A particle in a wavy disc with the harmonic 1

A hard wall follows (ρ cos t, ρ sin t), with ρ = 1 + 0.4 cos t. Bound the lowest eigenvalue λ of the continuum −∇² inside.

Bounds, including those on the sums u and v, are rounded outwards (lower ones down, upper ones up). Percentages come from the printed bounds.

The area is 1.08π, so Faber–Krahn gives λ ≥ 5.354. In polar coordinates, these two sums solve −∇²ψ = k²ψ exactly, for k = 2.29 and 2.34:

u = J₀(2.29r) + J₁(2.29r) cos θ + 0.1 J₂(2.29r) cos 2θ + 0.06 J₃(2.29r) cos 3θ
v = J₀(2.34r) + 1.1 J₁(2.34r) cos θ + 0.11 J₂(2.34r) cos 2θ + 0.07 J₃(2.34r) cos 3θ

Along the part of the wall that symmetry doesn't repeat, with each term rounded to four decimals and left out if that gives zero:

t | r | u on the wall | v on the wall
0° | 1.400 | −0.3217 + 0.2589 + 0.0483 + 0.0206 = 0.0061 | −0.3389 + 0.2536 + 0.0528 + 0.0249 = −0.0076
15° | 1.386 | −0.3135 + 0.2622 + 0.0420 + 0.0144 = 0.0051 | −0.3313 + 0.2587 + 0.0459 + 0.0173 = −0.0094
30° | 1.346 | −0.2870 + 0.2662 + 0.0243 = 0.0035 | −0.3068 + 0.2677 + 0.0267 = −0.0124
45° | 1.283 | −0.2382 + 0.2559 − 0.0126 = 0.0051 | −0.2607 + 0.2632 − 0.0153 = −0.0128
60° | 1.200 | −0.1633 + 0.2133 − 0.0237 − 0.0158 = 0.0105 | −0.1883 + 0.2239 − 0.0263 − 0.0192 = −0.0099
75° | 1.104 | −0.0618 + 0.1269 − 0.0390 − 0.0094 = 0.0167 | −0.0884 + 0.1354 − 0.0435 − 0.0115 = −0.0080
90° | 1.000 | 0.0609 − 0.0412 = 0.0197 | 0.0341 − 0.0463 = −0.0122
105° | 0.896 | 0.1935 − 0.1482 − 0.0316 + 0.0058 = 0.0195 | 0.1679 − 0.1619 − 0.0356 + 0.0072 = −0.0224
120° | 0.800 | 0.3214 − 0.2909 − 0.0157 + 0.0062 = 0.0210 | 0.2981 − 0.3199 − 0.0178 + 0.0076 = −0.0320
135° | 0.717 | 0.4312 − 0.4057 + 0.0033 = 0.0288 | 0.4106 − 0.4483 + 0.0041 = −0.0336
150° | 0.654 | 0.5137 − 0.4828 + 0.0116 = 0.0425 | 0.4954 − 0.5353 + 0.0132 = −0.0267
165° | 0.614 | 0.5640 − 0.5244 + 0.0181 − 0.0022 = 0.0555 | 0.5473 − 0.5824 + 0.0206 − 0.0027 = −0.0172
180° | 0.600 | 0.5809 − 0.5371 + 0.0201 − 0.0029 = 0.0610 | 0.5647 − 0.5969 + 0.0229 − 0.0036 = −0.0129

A fine grid with a bound on the second derivative proves u ≥ 0.0035 and v ≤ −0.0076 on the whole wall. As v(0) = 1, a nodal domain of v lies inside, so λ ≤ 2.34² = 5.4756. If u were negative somewhere inside, that nodal domain would have the level 2.29², and so by Faber–Krahn an area of at least 1.102π. The area 1.08π is too small. So u is positive, and by Barta λ ≥ 2.29² = 5.2441, which falls short of the first bound. Linear programs for the coefficients, which must leave a margin for the gaps in the grid, give:

highest order | lower | upper | gap/upper | time
0 | 2.95 | none found | – | 0.2 s
1 | 5.07 | 5.79 | 12% | 0.3 s
2 | 5.26 | 5.49 | 4.2% | 0.4 s
4 | 5.344 | 5.394 | 0.93% | 0.5 s
7 | 5.3632 | 5.3732 | 0.19% | 0.8 s
11 | 5.3671 | 5.3693 | 0.041% | 1.2 s

The best lower bound, 5.3671, beats Faber–Krahn by 0.24%.